Testing a 2-RDM bound against second-order perturbation theory: 8 electrons in 8 orbitals of germene with its H3–C–Ge–H5 dihedral at 80°

Germene (CH₄Ge, SMILES C=[GeH2]), turned about its C–Ge bond so that the dihedral H3–C–Ge–H5 is 80° (from 32°). Bond lengths in Å: C–Ge 1.80; C–H3 1.08; Ge–H6 1.50. We keep 8 electrons in 8 localized RHF/def2-SVP orbitals, and freeze the other 34. Filled in the mean field: 1 = σ(C–Ge), 2 = σ(C–H3), 3 = σ(Ge–H6), 4 = π(C–Ge). Empty: 5 = π*(C–Ge), 6 = σ*(Ge–H6), 7 = σ*(C–Ge), 8 = σ*(C–H3).

H = Σ h_pq E_pq + ½ Σ (pq|rs)(E_pq E_rs − δ_qr E_ps), where E_pq = a_p†a_q + b_p†b_q, and a and b annihilate up and down electrons. Our bounds are for this finite model, defined by these rounded integrals, with h_pq = h_qp, (pq|rs) = (qp|rs) = (rs|pq) and all others zero. Repulsion integrals under 15 were replaced by their mean field. All energies are in millihartree.
h11 = −3325, h22 = −3157, h33 = −2465, h44 = −2619, h55 = −2402, h66 = −1914, h77 = −2402, h88 = −2284, h12 = −144, h13 = −68, h15 = 44, h16 = −55, h17 = −295, h18 = −55, h23 = 24, h24 = 10, h25 = 25, h26 = −10, h27 = −70, h28 = −329, h34 = 42, h36 = −98, h37 = 161, h45 = −327, h47 = −21, h56 = 26, h57 = 145, h58 = −56, h67 = 102, h68 = 34, h78 = −57
(11|11) = 599, (11|22) = 388, (11|33) = 261, (11|44) = 412, (11|55) = 381, (11|66) = 293, (11|77) = 488, (11|88) = 395, (22|22) = 691, (22|33) = 170, (22|44) = 361, (22|55) = 331, (22|66) = 200, (22|77) = 357, (22|88) = 636, (33|33) = 573, (33|44) = 235, (33|55) = 271, (33|66) = 476, (33|77) = 287, (33|88) = 170, (44|44) = 374, (44|55) = 350, (44|66) = 254, (44|77) = 368, (44|88) = 358, (55|55) = 358, (55|66) = 282, (55|77) = 362, (55|88) = 330, (66|66) = 444, (66|77) = 300, (66|88) = 198, (77|77) = 445, (77|88) = 365, (88|88) = 640
(12|12) = 16, (14|14) = 54, (15|15) = 22, (17|17) = 102, (18|18) = 19, (24|24) = 21, (25|25) = 19, (27|27) = 15, (28|28) = 151, (35|35) = 16, (36|36) = 108, (37|37) = 20, (45|45) = 106, (47|47) = 22, (48|48) = 15, (56|56) = 15, (57|57) = 30, (67|67) = 22, (78|78) = 17
(11|15) = −19, (11|17) = 80, (11|27) = 19, (11|28) = 87, (11|36) = 41, (11|37) = −40, (11|45) = 67, (11|47) = 19, (11|57) = −20, (22|12) = 26, (22|17) = 98, (22|18) = 28, (22|25) = −25, (22|26) = 40, (22|36) = 21, (22|37) = −26, (22|45) = 125, (22|46) = 21, (22|57) = −40, (33|16) = 28, (33|17) = −39, (33|26) = −15, (33|27) = 16, (33|28) = 20, (33|36) = −83, (33|37) = 19, (33|45) = −51, (33|46) = −21, (33|67) = −38, (44|17) = 49, (44|28) = 65, (44|36) = 29, (44|37) = −24, (44|45) = 65, (44|57) = −17, (55|17) = 34, (55|28) = 64, (55|36) = 32, (55|37) = −17, (55|45) = 33, (66|17) = −34, (66|27) = 15, (66|28) = 22, (66|36) = −64, (66|45) = −42, (66|67) = −22, (77|15) = −16, (77|17) = 66, (77|28) = 82, (77|36) = 34, (77|37) = −29, (77|45) = 50, (77|57) = −16, (88|12) = 18, (88|17) = 106, (88|18) = 20, (88|25) = −22, (88|26) = 35, (88|36) = 21, (88|37) = −27, (88|45) = 124, (88|46) = 20, (88|57) = −37
(12|18) = 15, (14|17) = 18, (14|45) = 25, (14|57) = 27, (15|47) = 16, (17|28) = 42, (17|45) = 74, (17|57) = −17, (18|78) = 15, (24|25) = 18, (28|45) = 42, (36|37) = −19

To see why a bound on the energy E of the lowest singlet is loose, we weaken the correlation. Let F = Σ ε_p n_p, where ε is the diagonal of the Fock matrix, and replace H by F + λ(H − F). Does the bound get the energy right to second order in λ, and which conditions make it do so? The variational 2-RDM (two-electron reduced density matrix) lower bound, or bootstrap, is a semidefinite program. Its unknowns are the one- and two-body moments (expectation values), and it minimizes ⟨H⟩ under conditions that the true state meets. The moments that it finds, the minimizer, need not be those of any state. They can be taken real, and averaged over spin rotations. We start with the sum rules ⟨N⟩ = 8, ⟨E_pq N⟩ = 8⟨E_pq⟩ and ⟨S²⟩ = 0, and with ⟨O†O⟩ ≥ 0 for every O that removes two electrons (the P condition), adds two (Q) or moves one (G). At each step we try further conditions, shortlist them by their results, and from that list keep the cheapest that gains at least three quarters as much as the best, as λ → 0 when we aim at weak coupling and otherwise at λ = 1.

For orbital 1, say, α1 = a1†a1, β1 = b1†b1, α1′ = 1 − α1, n1 = E11, m1 = 2 − n1, S1 is its spin, and s1 and d1 project on single and double occupation. A configuration lists the number of electrons in each orbital. The upper bound comes from a trial state, here the lowest singlet eigenvector, at −13845.934. Its main configurations, with their weights rounded down, are 22220000 90.0%, 22202000 6.1%, 12211010 0.85%, 22020200 0.66%, 20220002 0.64%, 02220020 0.33%. Numbers are computed in floating point unless they are called proved. Proved bounds are rounded outwards. Unproved energies and gains can be off by 1 in their last digit, as we round them so that they add up. Working uses the printed numbers, an expectation value given without working uses the unrounded moments, and a 0 may be a small number rounded.

The ε_p = h_pp + Σ_i [2(pp|ii) − (pi|pi)], summed over filled i, are −674, −665, −560, −304, 101, 424, 439 and 649. The mean-field determinant has ⟨H⟩ = −13769.
Second-order perturbation theory lowers the energy by λ² times the sum over excitations of a squared matrix element divided by the rise in F. That is 106²/810 ≈ 13.87 for 44→55, 4(16² − 16·74 + 74²)/1518 ≈ 11.98 for 14→57, 151²/2628 ≈ 8.68 for 22→88, 108²/1968 ≈ 5.93 for 33→66, 102²/2226 ≈ 4.67 for 11→77, 4·42²/1719 ≈ 4.10 for 24→58, 4·42²/2427 ≈ 2.91 for 12→78, 2·19²/1983 ≈ 0.36 for 33→67 and 1.65 for the rest, which add up to 54.15.

At λ = 1, ½ and ¼, the lowest singlet's energy less the determinant's, divided by λ², is −76.934, −62.116 and −57.665. The gaps that P, Q and G leave, divided by λ², are 5.316, 1.973 and 1.302. Their limit as λ → 0 comes from another semidefinite program, for the first- and second-order changes in the moments, and is 0.976. It isn't zero, so P, Q and G get even the second-order energy wrong.

Step 1. We aim at weak coupling, and look at λ = ¼, with the lowest eigenvector there as the trial state. We show a few of the moments, rounded, in units of 10⁻⁵. We mostly pick ones that differ a lot from the trial state's, or that a test below depends on.
moment | meaning | trial state | minimizer
d7 | σ*(C–Ge) doubly occupied | 17 | 20
n7 | electrons in σ*(C–Ge) | 95 | 92
m2m3 | holes in σ(C–H3) times holes in σ(Ge–H6) | 0 | 94
m3n5 | holes in σ(Ge–H6) times electrons in π*(C–Ge) | 4 | 106
m3n8 | holes in σ(Ge–H6) times electrons in σ*(C–H3) | 0 | 96
E52² | a pair from σ(C–H3) to π*(C–Ge) | −619 | −1309
E81² | a pair from σ(C–Ge) to σ*(C–H3) | −359 | −946
Against the trial state, the minimizer changes the terms of H that move no electrons by +0.089. Among the others, it saves most on moving a pair from σ(C–H3) to π*(C–Ge) (−0.033), then a pair from σ(C–Ge) to σ*(C–H3) (−0.028), then a pair from π(C–Ge) to σ*(C–H3) (−0.025).
With K = n5 + n6 + n7 + n8 electrons excited, ⟨K(K − 1)⟩/⟨K⟩ would be 1 for double excitations alone. It is 1.00 in the trial state and 2.11 in the minimizer, whose excitations come in larger bunches.

To leading order, a double excitation's probability is the square of its amplitude, the moment that moves two electrons from given filled to given empty spin orbitals. So the sum of those squares, divided by half the number of excited electrons, should be at most 1 to that order. It is 0.997 in the trial state and 1.019 in the minimizer, which gets more amplitude than it pays for in excited electrons.

To find the numbered tests, we scan thousands of simple inequalities at the minimizer, and pick a few that it breaks, favouring short ones with a large estimated gain.

(1) X = α2′ + α5 − α3′ takes integer values, so X(X − 1) ≥ 0.
⟨½X(X − 1)⟩ = ⟨α3′ − α2′α3′ + α2′α5 − α3′α5⟩ = 27 − 23 + 10 − 27 = −13, which is impossible. The trial state gives 29.4. Mixing in 13/42.4 ≈ 31% of the trial state would repair it, so alone it can close at most that much of the gap.

(2) W = 8 S1·S7 + 3 S5·S7 vanishes unless σ*(C–Ge) has an unpaired electron. If only orbital 1 has one too, W ≥ −6, and if only 5 has, W ≥ −9/4. If both have, W is 11/4 in the quartet and −25/4 or ¾ in the doublets. So W ≥ −(25/4) s7.
⟨(25/4) s7 + 8 S1·S7 + 3 S5·S7⟩ = (25/4)(53) + 8(−40) + 3(−11) = −21.75, which is impossible. The trial state gives 12.7.

Erdahl's T1 condition is ⟨O†O + OO†⟩ ≥ 0 for any sum O of products of three annihilators. The three-body terms cancel. T2 is like T1, but for products of a creator followed by two annihilators. T2′ extends T2 by letting each of its two squares add its own single annihilators, on any of the same orbitals, to O. Braces limit O to some orbitals. Three sets in braces give the orbitals for each of O's three factors. Doublet or quartet limits O to that spin.
A condition's cost is its number of Lagrange multipliers: one for an equation or inequality, and r(r + 1)/2 for each spin block with r rows, which makes 6304 for P, Q and G.
Several candidates are chosen in advance, with each factor on all the filled or all the empty orbitals. They include two blocks of T2′ that we already expect, together, to get the second order right. To search for good orbitals for another condition, we estimate the gains of many choices at the λ that we look at, solve with up to three of the most promising, and list the best at that λ. Other candidates may just take the orbitals of a numbered test. In all we solve with 17 conditions, and list 13.
condition | cost | gap/λ² at 1 | at ½ | at ¼ | as λ → 0
(1) alone | 1 | 5.315 | 1.963 | 1.298 | 0.976
(2) for every choice of orbitals | 336 | 5.310 | 1.938 | 1.267 | 0.958
doublet T2 on {1,4,5}†{1,5,7}{4,5,7} | 903 | 4.872 | 1.716 | 1.094 | 0.785
T1 on {5,8}{1,2,3,4}{1,2,4,5,8} | 1217 | 4.514 | 1.392 | 0.802 | 0.563
quartet T1 | 1596 | 4.748 | 1.742 | 1.163 | 0.897
T2′ on {2,7,8}†{5,8}{2,3,5,7,8} | 1942 | 5.109 | 1.680 | 0.978 | 0.679
T1 on {1,2,3,4}{5,6,7,8}{5,6,7,8} | 2380 | 4.604 | 1.308 | 0.700 | 0.460
T1 on {1,2,3,4}{1,2,3,4}{5,6,7,8} | 2380 | 4.346 | 1.175 | 0.612 | 0.423
T2 on {5,6,7,8}†{1,2,3,4}{1,2,3,4} | 2380 | 5.316 | 1.973 | 1.302 | 0.976
T1 on {1,2,4,5,7,8} | 2695 | 3.492 | 0.982 | 0.510 | 0.296
T2′ on {1,2,3,4}†{5,6,7,8}{5,6,7,8} | 3540 | 4.885 | 1.665 | 0.928 | 0.511
T2′ on {5,6,7,8}†{1,2,3,4}{1,2,3,4} | 3540 | 4.784 | 1.517 | 0.802 | 0.414
T2′ on {1,2,3,4}†{5,6,7,8}{5,6,7,8} plus T2′ on {5,6,7,8}†{1,2,3,4}{1,2,3,4} | 7080 | 4.493 | 1.214 | 0.466 | 0.000
The cheapest that gets the second order right, to these digits, is T2′ on {1,2,3,4}†{5,6,7,8}{5,6,7,8} plus T2′ on {5,6,7,8}†{1,2,3,4}{1,2,3,4}. We keep T2′ on {1,2,3,4}†{5,6,7,8}{5,6,7,8} plus T2′ on {5,6,7,8}†{1,2,3,4}{1,2,3,4}.

Step 2. We aim at full strength, and look at λ = 1. The unit is now 10⁻⁴.
moment | meaning | trial state | minimizer
d7 | σ*(C–Ge) doubly occupied | 46 | 72
m2m3 | holes in σ(C–H3) times holes in σ(Ge–H6) | 4 | 245
m3n5 | holes in σ(Ge–H6) times electrons in π*(C–Ge) | 53 | 343
S4·S7 | spin correlation of π(C–Ge) and σ*(C–Ge) | 21 | 32
E71E54 | electrons from σ(C–Ge) to σ*(C–Ge) and from π(C–Ge) to π*(C–Ge) | −1564 | −1690
Against the trial state, the minimizer changes the terms of H that move no electrons by +8.40. Among the others, it saves most on moving two electrons from σ(C–Ge) and π(C–Ge) to π*(C–Ge) and σ*(C–Ge) (−1.85), then a pair from π(C–Ge) to π*(C–Ge) (−1.35), then a pair from σ(C–Ge) to σ*(C–Ge) (−1.31).
⟨K(K − 1)⟩/⟨K⟩ is 1.90, against 1.07 in the trial state.

(3) The spin of π(C–Ge) can couple to σ*(C–Ge) only while that holds one electron, and S4·S7 is −¾ in a singlet and ¼ in a triplet. So S4·S7 ≤ ¼ s7.
⟨¼ s7 − S4·S7⟩ = ¼(100) − 32 = −7, which is impossible. The trial state gives 7.7.

(4) The spin of σ*(C–Ge) can't pair fully with σ(C–Ge) and π*(C–Ge) at once. They have spin j ≤ 1, and its product with a spin ½ is at least −(j + 1)/2. So S7·(S1 + S5) ≥ −s7.
⟨s7 + S1·S7 + S5·S7⟩ = 100 + (−56) + (−55) = −11, which is impossible. The trial state gives 15.4. So alone it can close at most 11/26.4 ≈ 42% of the gap.

We can ask that a few orbitals have a positive reduced density matrix, with only the electron numbers and spins that the other orbitals can complete. Its higher moments are new unknowns, shared with any other condition on those orbitals.
We solve with 9 conditions, and list 7.
condition | cost | gap/λ² at 1 | at ½ | at ¼ | as λ → 0
(4) alone | 1 | 4.472 | 1.214 | 0.466 | 0.000
(3) for every choice of orbitals | 56 | 4.470 | 1.212 | 0.465 | 0.000
density matrix of {1,4,5,7} | 945 | 3.708 | 0.949 | 0.357 | 0.000
T1 on {1,2,3,4}{1,2,3,4}{5,6,7,8} | 2380 | 3.930 | 0.925 | 0.331 | 0.000
T2 on {1,3,4,5,7}†{4,5,7}{1,3,5,7} | 6085 | 3.433 | 0.876 | 0.342 | 0.000
T1 on {1,2,3,4,5,7,8} | 6958 | 2.510 | 0.619 | 0.219 | 0.000
T2 on {5,6,7,8}†{1,2,3,4}{5,6,7,8} | 10336 | 4.074 | 0.956 | 0.348 | 0.000
We keep T1 on {1,2,3,4,5,7,8}.

Step 3. We aim at full strength, and look at λ = 1.
moment | meaning | trial state | minimizer
m2m3 | holes in σ(C–H3) times holes in σ(Ge–H6) | 4 | 182
m2n6 | holes in σ(C–H3) times electrons in σ*(Ge–H6) | 3 | 176
n6n8 | electrons in σ*(Ge–H6) times electrons in σ*(C–H3) | 3 | 167
E62n8 | an electron from σ(C–H3) to σ*(Ge–H6), times electrons in σ*(C–H3) | −1 | −27
E71E54 | electrons from σ(C–Ge) to σ*(C–Ge) and from π(C–Ge) to π*(C–Ge) | −1564 | −1627
Against the trial state, the minimizer changes the terms of H that move no electrons by +5.28. Among the others, it saves most on moving two electrons from σ(C–Ge) and π(C–Ge) to π*(C–Ge) and σ*(C–Ge) (−0.91), then a pair from σ(Ge–H6) to σ*(Ge–H6) (−0.89), then a pair from π(C–Ge) to π*(C–Ge) (−0.79).
⟨K(K − 1)⟩/⟨K⟩ is 1.50, against 1.07 in the trial state.

(5) This tests the amplitude for moving an electron from σ(C–H3) to σ*(Ge–H6) with the T2 operators u = b2†a2a8, v = b6†a2a8 and w = b4†a2a8, writing (u,v) for ⟨u†v + vu†⟩.
(u,u) = ⟨α2β2′α8 + α2′β2α8′⟩ = ⟨α2′ − α2′β2′ − α2′α8 + β2′α8⟩ = 98 − 81 − 90 + 76 = 3
(v,v) = ⟨α2β6′α8 + α2′β6α8′⟩ = ⟨α8 + α2′β6 − α2′α8 − β6α8⟩ = 97 + 44 − 90 − 42 = 9
(w,w) = ⟨α2β4′α8 + α2′β4α8′⟩ = ⟨α2′ − α2′β4′ − α2′α8 + β4′α8⟩ = 98 − 14 − 90 + 18 = 12
(u,v) = ⟨b6†b2α2′ − b6†b2α8⟩ = 6 − (−8) = 14
(u,w) = ⟨b4†b2α2′ − b4†b2α8⟩ = −3 − (−2) = −1
(v,w) = ⟨b6†b4α2′ − b6†b4α8⟩ = 8 − (−4) = 12
For O = 2u − 2v + w, (O,O) = 4(3) + 4(9) + 12 − 8(14) + 4(−1) − 4(12) = −104, which is impossible. The trial state gives 31.

condition | cost | gap/λ² at 1 | at ½ | at ¼ | as λ → 0
(5) with any coefficients | 6 | 2.422 | 0.580 | 0.201 | 0.000
density matrices of {2,4,6,8} and {3,4,6,7} | 1890 | 1.840 | 0.404 | 0.139 | 0.000
T1 on {1,2,3,4}{5,6,7,8}{5,6,7,8} | 2380 | 2.456 | 0.586 | 0.206 | 0.000
T1 on {1,2,3,4}{1,2,3,4}{5,6,7,8} | 2380 | 2.476 | 0.610 | 0.217 | 0.000
T1 on {2,3,4,5,7}{3,4,5,6,7}{1,2,3,4,5,6,8} | 10866 | 1.891 | 0.417 | 0.145 | 0.000
quartet T2 on {1,2,3,4,5,6,7} | 10878 | 1.822 | 0.371 | 0.116 | 0.000
We keep the density matrices of {2,4,6,8} and {3,4,6,7}.

Step 4. We aim at full strength, and look at λ = 1.
moment | meaning | trial state | minimizer
m2m3 | holes in σ(C–H3) times holes in σ(Ge–H6) | 4 | 76
m3n5 | holes in σ(Ge–H6) times electrons in π*(C–Ge) | 53 | 137
m3n8 | holes in σ(Ge–H6) times electrons in σ*(C–H3) | 4 | 72
E54² | a pair from π(C–Ge) to π*(C–Ge) | −4830 | −4893
E71E54 | electrons from σ(C–Ge) to σ*(C–Ge) and from π(C–Ge) to π*(C–Ge) | −1564 | −1626
Against the trial state, the minimizer changes the terms of H that move no electrons by +4.43. Among the others, it saves most on moving two electrons from σ(C–Ge) and π(C–Ge) to π*(C–Ge) and σ*(C–Ge) (−0.96), then a pair from π(C–Ge) to π*(C–Ge) (−0.67), then an electron from π(C–Ge) to π*(C–Ge) (−0.60).

condition | cost | gap/λ² at 1 | at ½ | at ¼ | as λ → 0
T1 on {1,2,3,4}{1,2,3,4}{5,6,7,8} | 2380 | 1.833 | 0.403 | 0.138 | 0.000
T2 on {1,2,3,4}†{1,2,3,4}{5,6,7,8} | 10336 | 1.838 | 0.403 | 0.135 | 0.000
T2 on {5,6,7,8}†{1,2,3,4}{5,6,7,8} | 10336 | 1.833 | 0.393 | 0.130 | 0.000
quartet T2 on {1,3,4,5,6,7,8} | 10878 | 1.563 | 0.306 | 0.091 | 0.000
all of T1 | 15792 | 1.387 | 0.332 | 0.117 | 0.000
T2′ on {1,3,4,5,6,7}†{1,3,5,6}{3,4,6,7} | 19371 | 1.515 | 0.347 | 0.113 | 0.000
We keep all of T1.

At λ = 1 the gap is now 1.387, and the error in the second-order energy has gone from 0.976 to 0.000. Leaving out each addition in turn would lose 0.095, 0.000, 0.155 and 0.453 at λ = 1. For comparison, P, Q and G would leave 1.663 with all of T1 at a cost of 15792, or 0.163 with all of T2′ at a cost of 164856.

For the conditions that we kept, the Lagrange multipliers write H as a constant plus terms with nonnegative expectation values (a sum-of-squares certificate, too long to print). Rounding them and the trial state, checking in exact arithmetic and rounding the result outwards proves −13847.322 ≤ E ≤ −13845.934.
Evaluating the certificate in the trial state shows where the remaining gap is, rounded so as to add up: 0.033 in P, 0.080 in Q, 0.662 in G, 0.090 in T2′ on {1,2,3,4}†{5,6,7,8}{5,6,7,8} plus T2′ on {5,6,7,8}†{1,2,3,4}{1,2,3,4}, 0.096 in the density matrices of {2,4,6,8} and {3,4,6,7} and 0.426 in all of T1. The other condition has under 0.001.